Bazley's bounds for two charged anyons with statistics parameter 3/4 in a trap

Two anyons in a plane gain the phase exp(iπα), α = 3/4, on exchange, and their wavefunction vanishes at contact. They have H = ½(p₁² + p₂² + r₁² + r₂²) + V in oscillator units, with V = 0.8/r at distance r. E is the lowest level with relative angular momentum α and an unexcited centre of mass.

Bounds are rounded outwards (lower ones down, upper ones up). Gaps and other percentages come from the printed numbers.

Write the state as f(r) times the free r^(3/4) exp(−r²/4). On f, H = 11/4 + K + V, and means ⟨…⟩ have the weight r^(5/2) exp(−r²/2). Here Krᵏ = k rᵏ − k(k + 3/2) rᵏ⁻², so Kr² = −7 + 2r². ⟨Krᵏ⟩ = 0 and ⟨r⟩ = μ = √2 Γ(9/4)/Γ(7/4) ≈ 1.743416 give ⟨r⁻¹⟩ = (2/5)μ, ⟨r²⟩ = 7/2, ⟨r³⟩ = (9/2)μ, ⟨r⁴⟩ = 77/4 and ⟨r⁵⟩ = (117/4)μ.

K has eigenfunctions f₀ = 1 and f₁ = 1 − (2/7)r², at 0 and 2, and ⟨f₁²⟩ = ⟨1 − (4/7)r² + (4/49)r⁴⟩ = 1 − 2 + 11/7 = 4/7. If P projects on the first n, Schwarz's inequality gives Bazley's V ≥ P(PV⁻¹P)⁻¹P. K plus this smaller operator is an n × n matrix with all other levels untouched, so its levels are lower bounds. V⁻¹ = r/0.8 needs
⟨f₀|r|f₀⟩ = ⟨r⟩ = μ
⟨f₀|r|f₁⟩ = ⟨r − (2/7)r³⟩ = μ − (9/7)μ = −(2/7)μ
⟨f₁|r|f₁⟩ = ⟨r − (4/7)r³ + (4/49)r⁵⟩ = μ − (18/7)μ + (117/49)μ = (40/49)μ.
Normalized, V⁻¹ ≈ [[2.179, −0.8237], [−0.8237, 3.113]], which is inverted before rounding.
n = 1 gives the level 0.8/(μ) ≈ 0.459 < 2, so E − 11/4 ≥ 0.458.
For n = 2, inverting and adding K gives [[0.510, 0.135], [0.135, 2.357]], with lowest eigenvalue 1.4335 − √(0.9235² + 0.135²) ≈ 0.500 < 4, so E − 11/4 ≥ 0.500.

From above, ⟨1/r − (2/7)r⟩ = (2/5)μ − (2/7)μ = (4/35)μ and ⟨1/r − (4/7)r + (4/49)r³⟩ = (2/5)μ − (4/7)μ + (18/49)μ = (48/245)μ give the Ritz matrix [[0.558, 0.211], [0.211, 2.478]], with lowest eigenvalue 1.518 − √(0.96² + 0.211²) ≈ 0.535. Here are the bounds on E − 11/4, with gaps relative to V's shift of this level, about 0.529.
n | lower | upper | gap
1 | 0.458 | 0.558 | 19%
2 | 0.500 | 0.536 | 6.8%
4 | 0.517 | 0.531 | 2.6%
8 | 0.5245 | 0.5299 | 1.0%
16 | 0.5274 | 0.5296 | 0.42%
32 | 0.52863 | 0.52952 | 0.17%
The last step divides the gap by 0.42/0.17 ≈ 2.5 ≈ 2^1.3, and 96% of the rest is the lower bound's, measured from the middle of the final enclosure. Even functions miss the cusp f′(0)/f(0) = 8/25. Inner projections and Rayleigh–Ritz on 6 powers of r, odd ones included (20 ms), give 0.529480719 ≤ E − 11/4 ≤ 0.529480759. Altogether 3.279480719 ≤ E ≤ 3.279480759.